Order of two Bloch levels at M in a tetragonal lattice with space group P4/nmm

A particle in the infinite continuum has H = −∇² + V, with

V = 0.2 C₁ − 0.2 C₂ + 0.1 C₃
C₁ = cos z
C₂ = cos 2z
C₃ = sin x sin 2z + sin y sin 2z

The coordinates are the phases bᵢ·r of the cell's reciprocal basis, so ∇² = ∂x² + ∂y² + 0.25∂z², with energies in units of ħ²b₁²/2m. Reciprocal vectors G = (h, j, l) have integer entries, and |G|² = h² + j² + 0.25l².

At Bloch vector k = (1/2, 1/2, 0), sector A is even under (x, y, z) → (−y + π, −x + π, z), and odd under (−x + π, y, z). Sector B is even under (−x + π, y, z), and odd under (y + π, x + π, −z). Bound their lowest levels, E_A and E_B, and Δ = E_B − E_A.

Bounds are rounded outwards (lower ones down, upper ones up). Percentages, and bounds on Δ for this V, come from the printed numbers.

Term by term V ≥ −(0.2×1 + 0.2×1 + 0.1×2) = −0.6, and subdividing the cell proves V ≥ v = −0.47.

Sector A has symmetrized waves of kinetic energy 0.5, 0.75, 0.75, …, of which ten are needed.

function | kinetic energy t | mean square
f₁ = sin(x/2 + y/2) − cos(x/2 − y/2) | 0.5 | 1
f₂ = sin(x/2 + y/2) sin z − cos(x/2 − y/2) sin z | 0.75 | 1/2
f₃ = sin(x/2 + y/2) cos z − cos(x/2 − y/2) cos z | 0.75 | 1/2
f₄ = sin(x/2 + y/2) sin 2z − cos(x/2 − y/2) sin 2z | 1.5 | 1/2
f₅ = sin(x/2 + y/2) cos 2z − cos(x/2 − y/2) cos 2z | 1.5 | 1/2
f₆ = [cos(3x/2 + y/2) + sin(3x/2 − y/2) + cos(x/2 + 3y/2) − sin(x/2 − 3y/2)] sin z | 2.75 | 1
f₇ = sin(x/2 + y/2) sin 3z − cos(x/2 − y/2) sin 3z | 2.75 | 1/2
f₈ = sin(x/2 + y/2) cos 3z − cos(x/2 − y/2) cos 3z | 2.75 | 1/2
f₉ = [cos(3x/2 + y/2) + sin(3x/2 − y/2) + cos(x/2 + 3y/2) − sin(x/2 − 3y/2)] sin 2z | 3.5 | 1
f₁₀ = [cos(3x/2 + y/2) + sin(3x/2 − y/2) + cos(x/2 + 3y/2) − sin(x/2 − 3y/2)] sin 3z | 4.75 | 1

C₁f₁ = f₃
C₂f₁ = f₅
C₃f₁ = −f₄ − (1/2) f₉
Vf₁ = 0.2 f₃ − 0.1 f₄ − 0.2 f₅ − 0.05 f₉
C₁f₃ = (1/2) f₁ + (1/2) f₅
C₂f₃ = (1/2) f₃ + (1/2) f₈
C₃f₃ = −(1/2) f₂ − (1/4) f₆ − (1/2) f₇ − (1/4) f₁₀
Vf₃ = 0.1 f₁ − 0.05 f₂ − 0.1 f₃ + 0.1 f₅ − 0.025 f₆ − 0.05 f₇ − 0.1 f₈ − 0.025 f₁₀

So f₁ has energy θ = 0.5, and squared couplings (after normalization) w₃ = 0.2²/2 = 0.02, w₄ = 0.1²/2 = 0.005, w₅ = 0.2²/2 = 0.02 and w₉ = 0.05² = 0.0025. Orthogonal to f₁ and f₃, H ≥ t + v ≥ 0.75 − 0.47 = 0.28. So E = 0.269 is a lower bound if the Schur complement of H − E on f₁ and f₃ is nonnegative. Each other function lowers that by at most the product of its couplings over t + v − E, which leaves [[a, b], [b, c]], with
a = 0.231 − 0.025/0.761 − 0.0025/2.761 ≥ 0.1972
c = 0.1905 − 0.00125/0.011 − 0.005/0.761 − 0.006875/2.011 − 0.000625/4.011 ≥ 0.0667
|b| = |0.1 + 0.01/0.761| ≤ 0.1132
As a > 0 and ac ≥ b², E_A ≥ 0.269. From above, f₁ + u f₃ has energy (0.5 + 0.2 u + 0.325 u²)/(1 + 0.5 u²), and u = −0.85 gives E_A ≤ 0.415.

Sector B starts at t = 0.5, 0.75, 1.5, …, of which seven are needed.

function | t | mean square
g₁ = cos(x/2 + y/2) + sin(x/2 − y/2) | 0.5 | 1
g₂ = cos(x/2 + y/2) cos z + sin(x/2 − y/2) cos z | 0.75 | 1/2
g₃ = cos(x/2 + y/2) cos 2z + sin(x/2 − y/2) cos 2z | 1.5 | 1/2
g₄ = [sin(3x/2 + y/2) − cos(3x/2 − y/2) + sin(x/2 + 3y/2) + cos(x/2 − 3y/2)] sin z | 2.75 | 1
g₅ = cos(x/2 + y/2) cos 3z + sin(x/2 − y/2) cos 3z | 2.75 | 1/2
g₆ = [sin(3x/2 + y/2) − cos(3x/2 − y/2) + sin(x/2 + 3y/2) + cos(x/2 − 3y/2)] sin 2z | 3.5 | 1
g₇ = [sin(3x/2 + y/2) − cos(3x/2 − y/2) + sin(x/2 + 3y/2) + cos(x/2 − 3y/2)] sin 3z | 4.75 | 1

C₁g₁ = g₂
C₂g₁ = g₃
C₃g₁ = (1/2) g₆
Vg₁ = 0.2 g₂ − 0.2 g₃ + 0.05 g₆
C₁g₂ = (1/2) g₁ + (1/2) g₃
C₂g₂ = (1/2) g₂ + (1/2) g₅
C₃g₂ = (1/4) g₄ + (1/4) g₇
Vg₂ = 0.1 g₁ − 0.1 g₂ + 0.1 g₃ + 0.025 g₄ − 0.1 g₅ + 0.025 g₇

Here θ = 0.5, and w₂ = 0.2²/2 = 0.02, w₃ = 0.2²/2 = 0.02 and w₆ = 0.05² = 0.0025. Keeping g₁ and g₂, with E = 0.367 below 1.5 − 0.47:
a = 0.133 − 0.02/0.663 − 0.0025/2.663 ≥ 0.1018
c = 0.1415 − 0.005/0.663 − 0.005625/1.913 − 0.000625/3.913 ≥ 0.1308
|b| = |0.1 + 0.01/0.663| ≤ 0.1151
As a > 0 and ac ≥ b², E_B ≥ 0.367. From above, g₁ + u g₂ has energy (0.5 + 0.2 u + 0.325 u²)/(1 + 0.5 u²), and u = −0.85 gives E_B ≤ 0.415.

So far −0.048 ≤ Δ ≤ 0.146, which leaves the order open. Now let P project on a sector's n functions of least kinetic energy, listed above or not. Ritz's upper bound ignores the rest. Schur's lower bound keeps the couplings to them, but lowers V to −0.47 among them. Aronszajn's lowers W = V + 0.47 ≥ 0 to WP(PWP)⁻¹PW, and also bounds the second level, which Temple's inequality needs.

sector | n | Ritz (upper) | Schur | Aronszajn | Temple | (upper − best lower)/splitting | time
A | 1 | 0.50 | 0.20 | 0.24 | no bound | 4512% | 5 ms
A | 3 | 0.414 | 0.359 | 0.367 | 0.280 | 816% | 7 ms
A | 10 | 0.38032 | 0.37939 | 0.37941 | 0.37228 | 16% | 5 ms
A | 24 | 0.3795137 | 0.3795104 | 0.3795105 | 0.3794551 | 0.056% | 6 ms
A | 53 | 0.37951068 | 0.37951067 | 0.37951067 | 0.37951059 | 0.00017% | 13 ms
B | 1 | 0.50 | 0.20 | 0.24 | −0.61 | 4512% | 4 ms
B | 3 | 0.3881 | 0.3846 | 0.3848 | 0.3670 | 57% | 4 ms
B | 7 | 0.38605 | 0.38516 | 0.38517 | 0.37859 | 15% | 5 ms
B | 18 | 0.3852755 | 0.3852733 | 0.3852733 | 0.3852369 | 0.038% | 5 ms
B | 40 | 0.38527351 | 0.38527349 | 0.38527349 | 0.38527318 | 0.00035% | 8 ms

Hence 0.00576281 ≤ Δ ≤ 0.00576284, and A is lower. Among all the levels at this k (uncertified), E_A is shared by bands 1 and 2 and E_B is shared by bands 3 and 4.

First-order perturbation theory gives Δ = 0, missing the splitting. Second order gives 0.5 − 0.02/0.25 − 0.025/1 − 0.0025/3 ≈ 0.39417 for A, which is provably too high, by about 254% of |Δ|. For B it gives 0.5 − 0.02/0.25 − 0.02/1 − 0.0025/3 ≈ 0.39917, which is provably too high, by about 241% of |Δ|.

By Hellmann–Feynman, ⟨C⟩ is a level's slope in that term's amplitude. Every term has mean 0 in f₁ and g₁. The means in the converged states are uncertified, and the last column is proved.

term | mean in state A | in state B | Δ without the term
C₁ | −0.70 | −0.70 | [0.00481, 0.00482]
C₂ | 0.33 | 0.34 | [0.00651, 0.00652]
C₃ | −0.13 | −0.02 | [−0.000001, 0.000001]